Quenched free energy of a disordered three-state Potts chain in fields

Each site of an infinite chain has one of three colours. A step adds a site, with weight u, v or w for its colour, times x if it repeats the last one. Steps are independently of type A with (v, w) = (4, 4) or B with (v, w) = (6, 6), equally likely, and x = 2 and u = 1 throughout. Bound γ = lim ⟨ln Z⟩/N = −βf per step.

Bounds are rounded outwards (lower ones down, upper ones up), as are the least and greatest ratios below. Gaps come from the printed numbers.

The state is the last colour. From the old state (row) to the new (column), the transfer matrices are A = [2 4 4; 1 8 4; 1 4 8] and B = [2 6 6; 1 12 6; 1 6 12].

By Jensen, averaging Z itself bounds γ from above: (1/2)A + (1/2)B = [2 5 5; 1 10 5; 1 5 10] has the characteristic polynomial λ³ − 22λ² + 105λ − 100 and top eigenvalue (17 + √209)/2 ≈ 15.7284, so γ ≤ 2.7555. Multiplying each type's matrix by some c > 0 only adds ⟨ln c⟩ to γ, but can improve this annealed bound (Morita). Annealing shifts the types' frequencies to 0.405 and 0.595, and c = (3, 2) counters that. It gives [10 24 24; 5 48 24; 5 24 48]/2, with eigenvalue (41 + √1201)/2 ≈ 37.8277, and subtracting (1/2) ln 3 + (1/2) ln 2 leaves γ ≤ 2.7372. Such weights on runs of 2, 3 and 4 steps give 2.7371069, 2.7371069 and 2.7371069. From below, ln Z is convex in the entries' logarithms, so each entry may be replaced by its geometric mean: [2 4.899 4.899; 1 9.798 4.899; 1 4.899 9.798] has eigenvalue 15.4267, and γ ≥ 2.7360.

End the product of matrices with the column e = (3, 4, 4), which doesn't change γ. A step M after the k steps W multiplies Z by a weighted mean of the ratios of WMe's components to We's, whatever came earlier. So the mean logarithms of the least and greatest ratio bound γ.
k = 0: Ae = (38, 51, 51): 38/3 to 51/4; Be = (54, 75, 75): 18 to 75/4. So (1/2) ln(38/3) + (1/2) ln 18 ≤ γ ≤ (1/2) ln(51/4) + (1/2) ln(75/4), or 2.714 ≤ γ ≤ 2.739.
k = 1: AAe = (484, 650, 650): 242/19 to 650/51; ABe = (708, 954, 954): 354/19 to 318/17; BAe = (688, 956, 956): 344/27 to 956/75; BBe = (1008, 1404, 1404): 56/3 to 468/25. So (1/4) ln(242/19) + (1/4) ln(354/19) + (1/4) ln(344/27) + (1/4) ln(56/3) ≤ γ ≤ (1/4) ln(650/51) + (1/4) ln(318/17) + (1/4) ln(956/75) + (1/4) ln(468/25), or 2.7352 ≤ γ ≤ 2.7373.
k = 2: AAAe = (6168, 8284, 8284): 12.743 to 12.745; AABe = (9048, 12156, 12156): 18.694 to 18.702; ABAe = (9024, 12160, 12160): 752/59 to 12.747; ABBe = (13248, 17856, 17856): 1104/59 to 992/53; BAAe = (8768, 12184, 12184): 548/43 to 12.745; BABe = (12864, 17880, 17880): 804/43 to 18.703; BBAe = (12848, 17896, 17896): 803/63 to 12.747; BBBe = (18864, 26280, 26280): 131/7 to 730/39. The unrounded ratios give 2.73694 ≤ γ ≤ 2.73712.
k = 3: AAAAe = (78608, 105576, 105576): 12.744 to 12.745; AAABe = (115344, 154920, 154920): 18.700 to 18.702; AABAe = (115328, 154944, 154944): 12.746 to 12.747; AABBe = (169344, 227520, 227520): 18.716 to 18.717; ABAAe = (115008, 154976, 154976): 599/47 to 12.745; ABABe = (168768, 227424, 227424): 879/47 to 18.703; ABBAe = (168864, 227600, 227600): 12.746 to 12.747; ABBBe = (247968, 334224, 334224): 861/46 to 18.718; BAAAe = (111744, 155280, 155280): 12.744 to 12.745; BAABe = (163968, 227856, 227856): 18.700 to 18.702; BABAe = (163968, 227904, 227904): 854/67 to 12.747; BABBe = (240768, 334656, 334656): 1254/67 to 18.717; BBAAe = (163744, 228080, 228080): 12.744 to 12.745; BBABe = (240288, 334704, 334704): 18.702 to 18.703; BBBAe = (240448, 334976, 334976): 12.746 to 12.747; BBBBe = (353088, 491904, 491904): 18.717 to 18.718. The unrounded ratios give 2.737093 ≤ γ ≤ 2.737108.

Gaps are relative to the plain annealed bound's excess over the last row's midpoint, 0.0184.
k | sequences | γ ≥ | γ ≤ | gap | time
3 | 16 | 2.737093 | 2.737108 | 0.082% | <0.01 s
4 | 32 | 2.7371057 | 2.7371070 | 0.0071% | <0.01 s
5 | 64 | 2.737106805 | 2.737106903 | 0.00053% | <0.01 s

The periodic chain AB = [12 84 84; 14 126 102; 14 102 126] grows at 2.7370 per step, below γ. Long pure stretches, with eigenvalues 7 + √33 and 10 + 2√19, give 2.7373, above γ.